Stretching zero-point energy of difluorogermane

Consider the 4 bonds of difluorogermane (SMILES [F][GeH2][F]), leaving out all other motion: 1 and 2 are Ge–F (1.736 Å, a = 1.77 Å⁻¹); 3 and 4 are Ge–H (1.532 Å, a = 1.45 Å⁻¹). With Δrᵢ a bond's extension and aᵢ its Morse parameter, let xᵢ = aᵢΔrᵢ ∈ ℝ, pᵢ = −i∂/∂xᵢ and yᵢ = 1 − exp(−xᵢ). Wilson's kinetic matrix and B3LYP/def2-SVP force constants, rounded and without couplings under 0.4%, give symmetric matrices g and f. In cm⁻¹, H = p·gp + y·fy, with

p·gp = 3.49(p₁² + p₂²) + 35.6(p₃² + p₄²) − 0.37p₁p₂ − 0.36(p₁p₃ + p₁p₄ + p₂p₃ + p₂p₄) − 0.47p₃p₄,
y·fy = 38300(y₁² + y₂²) + 33700(y₃² + y₄²) + 2100y₁y₂ + 920(y₁y₃ + y₁y₄ + y₂y₃ + y₂y₄).

Bound its lowest eigenvalue E. All claims are about this model, not about experiment.

Bounds, including any figure marked "at least", are rounded outwards (lower ones down, upper ones up); within lower bounds, ε and d·η/2 are rounded up, and the bonds' energies down, while the full N is shrunk slightly. The percentages below come from the printed numbers.

Uncoupled, each bond would be a Morse oscillator with energy √(gᵢᵢfᵢᵢ) − gᵢᵢ/4, in all 2·364.7325 + 2·1086.4173 = 2902.2996. Since |2gᵢⱼpᵢpⱼ| ≤ ε(gᵢᵢpᵢ² + gⱼⱼpⱼ²) for ε = |gᵢⱼ|/√(gᵢᵢgⱼⱼ), and likewise for f, paying for the cross terms leaves the shares (0.912, 0.912, 0.959, 0.959) of the gᵢᵢ and (0.946, 0.946, 0.974, 0.974) of the fᵢᵢ. So E ≥ 2·338.79 + 2·1050.05 = 2777.68, and with one quantum in bond 1 the next level is at least 3450.49.

Completing a square with any vector field F(x) gives p·gp ≥ div F − F·g⁻¹F. Take F = N(y − η) for a matrix N with diagonal d, so that div F = Σdᵢ(1 − yᵢ), and put η = f⁻¹d/2. What remains is a quadratic form, and

E ≥ tr N − d·η/2 whenever f − Nᵀg⁻¹N ⪰ 0.

For N = diag(357.9, 357.9, 1088.7, 1088.7) that matrix has the pivots 1470, 894, 314, 6.84, and E ≥ 2893.2 − 18.96. The choice N = √(gf) makes the matrix vanish. Its trace is half the sum of the harmonic frequencies 720.8, 740.0, 2182.9, 2197.9, which before their rounding is at least 2920.7761. It has d = (365.13, 365.13, 1095.25, 1095.25) and η = (0.00426, 0.00426, 0.0161, 0.0161), whose unrounded values give d·η/2 ≤ 19.2269. A rounded version that passes the test exactly is N = [365.13, −4.86, −3.13, −3.13; −4.86, 365.13, −3.13, −3.13; 6.33, 6.33, 1095.24, −3.67; 6.33, 6.33, −3.67, 1095.24], which gives 2901.513.

From above, take the product of exp(−bᵢ(1 − mᵢ)xᵢ + bᵢyᵢ), with b = (104.8, 104.8, 30.77, 30.77) and means ⟨y⟩ = m = (0.00427, 0.00427, 0.0161, 0.0161). Its energy is 1441.97 (kinetic) + 1441.49 (variances) + 19.16 (m·fm). Ritz's method multiplies it by polynomials in y. Each distance below is to the best opposite bound, 2901.551583 or 2901.551585, relative to the anharmonic correction 19.2269.

method | bound | distance | time
N diagonal | ≥ 2874.24 | 142% | 20 ms
N full (16 entries) | ≥ 2901.5492 | 0.012% | 5 ms
degree 0 (1 function) | ≤ 2902.7 | 6.0% | 30 ms
degree 2 (15 functions) | ≤ 2901.5600 | 0.044% | 30 ms
degree 4 (70 functions) | ≤ 2901.551613 | 0.00016% | 30 ms
degree 6 (210 functions) | ≤ 2901.551585 | 1.0×10⁻⁵% | 50 ms

Temple's inequality, with the variance 0.0006790 at degree 6 and the next level's bound 3450.49, gives E ≥ 2901.551583. That beats the full N. So 2901.551583 ≤ E ≤ 2901.551585 for difluorogermane, and the uncoupled value is too high by at least 0.74.

Forcing some entries of N to zero, and maximizing its trace again, shows what the 3 kinds of pair with the largest |NᵢⱼNⱼᵢ| are worth; the loss is the fall in the lower bound. Couplings are relative to the geometric mean of the diagonal, and the correlation of the y's is the Ritz state's.

pairs | bonds | in g | in f | correlation | loss
(1,2) | Ge–F, Ge–F | −0.053 | 0.027 | −0.040 | 9.6
(1,3) (1,4) (2,3) (2,4) | Ge–F, Ge–H | −0.016 | 0.013 | −0.012 | 5.1
(3,4) | Ge–H, Ge–H | −0.007 | 0 | −0.003 | 7.2

For other masses, recalculate the full N, and the Ritz value at degree 6 with b and m adapted to the new g. A deuteron on bond 3 makes g₃₃ = 18.03 and 2589.9865 ≤ E ≤ 2589.9890.

Gaps and ratios use the printed bounds unless stated. Intermediate decimals and uncertified values are each rounded from full precision. The final lower bound is from Temple's inequality. The rounded N that is printed proves less.